Matching powers in a factorization for a well with exponential walls

(a) A particle on the line has H = −d²/dx² + V with V = e^(−2x) − 2e^(−x) + 9e^(2x) (ħ²/2m = 1). E₀ is its lowest energy. Choose the factorization so as to cancel as much of V as possible. Does it give E₀ exactly?
(b) As in (a), with V = e^(−2x) − 5e^(−x) + 9e^x + 9e^(2x).
(c) As in (a), with V = e^(−2x) − 7e^(−x) + 15e^x + 9e^(2x).

Bounds are rounded outwards (lower ones down, upper ones up). Percentages come from the rounded numbers as printed.

(a) Put y = e^(−x) > 0, so that y′ = −y and V = y² − 2y + 9/y².

For real W(x), integrating ‖ψ′ + Wψ‖² by parts gives H = A†A + U, with A = d/dx + W and U = V + W′ − W². As A†A ≥ 0, E₀ ≥ inf U, and a number lies under U if the difference can be written with no negative term. Take W = ay + b + k/y, and cancel the coefficients in U of
  y²: 1 − a² = 0, take a = −1
  y: −2ab − a − 2 = 2b − 1 = 0, so b = 1/2
  1/y²: 9 − k² = 0, take k = 3

With W = −y + 1/2 + 3/y,
  W′ = y + 3/y and W² = y² − y − 23/4 + 3/y + 9/y²
  U = 23/4
is constant. A annihilates χ = exp(−∫W), and W runs from −∞ to ∞, so χ decays at both ends. So E₀ = 23/4 exactly.

For comparison: take ψ = φ = y⁴ e^(−2y), so that ψ′/φ = 2y − 4. Averaging over the normalized φ², ⟨yⁿ⁺¹⟩/⟨yⁿ⟩ = (n + 8)/4, so ⟨1/y²⟩ = 8/21, ⟨y⟩ = 2 and ⟨y²⟩ = 9/2. Then
  kinetic = ⟨4y² − 16y + 16⟩ = 18 − 32 + 16 = 2
  potential = ⟨y² − 2y + 9/y²⟩ = 9/2 − 4 + 24/7 = 55/14
and E₀ ≤ 2 + 55/14 = 83/14 < 5.93. That is too high by 5.1% of the zero-point energy (3.51).

(b) Put y = e^(−x) > 0, so that y′ = −y and V = y² − 5y + 9/y + 9/y².

Take W = ay + b + k/y, and cancel the coefficients in U of
  y²: 1 − a² = 0, take a = −1
  y: −2ab − a − 5 = 2b − 4 = 0, so b = 2
  1/y²: 9 − k² = 0, take k = 3

With W = −y + 2 + 3/y,
  W′ = y + 3/y and W² = y² − 4y − 2 + 12/y + 9/y²
  U = 2
is constant. A annihilates χ = exp(−∫W), and W runs from −∞ to ∞, so χ decays at both ends. So E₀ = 2 exactly.

For comparison: take ψ = φ = y^(22/5) e^(−7y/5), so that ψ′/φ = 7y/5 − 22/5. Averaging over the normalized φ², ⟨yⁿ⁺¹⟩/⟨yⁿ⟩ = (5n + 44)/14, so ⟨1/y²⟩ = 98/663, ⟨1/y⟩ = 14/39, ⟨y⟩ = 22/7 and ⟨y²⟩ = 11. Then
  kinetic = ⟨49y²/25 − 308y/25 + 484/25⟩ = 539/25 − 968/25 + 484/25 = 11/5
  potential = ⟨y² − 5y + 9/y + 9/y²⟩ = 11 − 110/7 + 42/13 + 294/221 = −237/1547
and E₀ ≤ 11/5 − 237/1547 = 15832/7735 < 2.04681. That is too high by 1.2% of the zero-point energy (4.07).

(c) Put y = e^(−x) > 0, so that y′ = −y and V = y² − 7y + 15/y + 9/y².

Take W = ay + b + k/y, and cancel the coefficients in U of
  y²: 1 − a² = 0, take a = −1
  y: −2ab − a − 7 = 2b − 6 = 0, so b = 3
  1/y²: 9 − k² = 0, take k = 3

With W = −y + 3 + 3/y,
  W′ = y + 3/y and W² = y² − 6y + 3 + 18/y + 9/y²
  U = −3
is constant. A annihilates χ = exp(−∫W), and W runs from −∞ to ∞, so χ decays at both ends. So E₀ = −3 exactly.

For comparison: take ψ = φ = y^(19/4) e^(−5y/4), so that ψ′/φ = 5y/4 − 19/4. Averaging over the normalized φ², ⟨yⁿ⁺¹⟩/⟨yⁿ⟩ = (2n + 19)/5, so ⟨1/y²⟩ = 5/51, ⟨1/y⟩ = 5/17, ⟨y⟩ = 19/5 and ⟨y²⟩ = 399/25. Then
  kinetic = ⟨25y²/16 − 95y/8 + 361/16⟩ = 399/16 − 361/8 + 361/16 = 19/8
  potential = ⟨y² − 7y + 15/y + 9/y²⟩ = 399/25 − 133/5 + 75/17 + 15/17 = −2272/425
and E₀ ≤ 19/8 − 2272/425 = −10101/3400 < −2.9708. That is too high by 0.62% of the zero-point energy (4.70).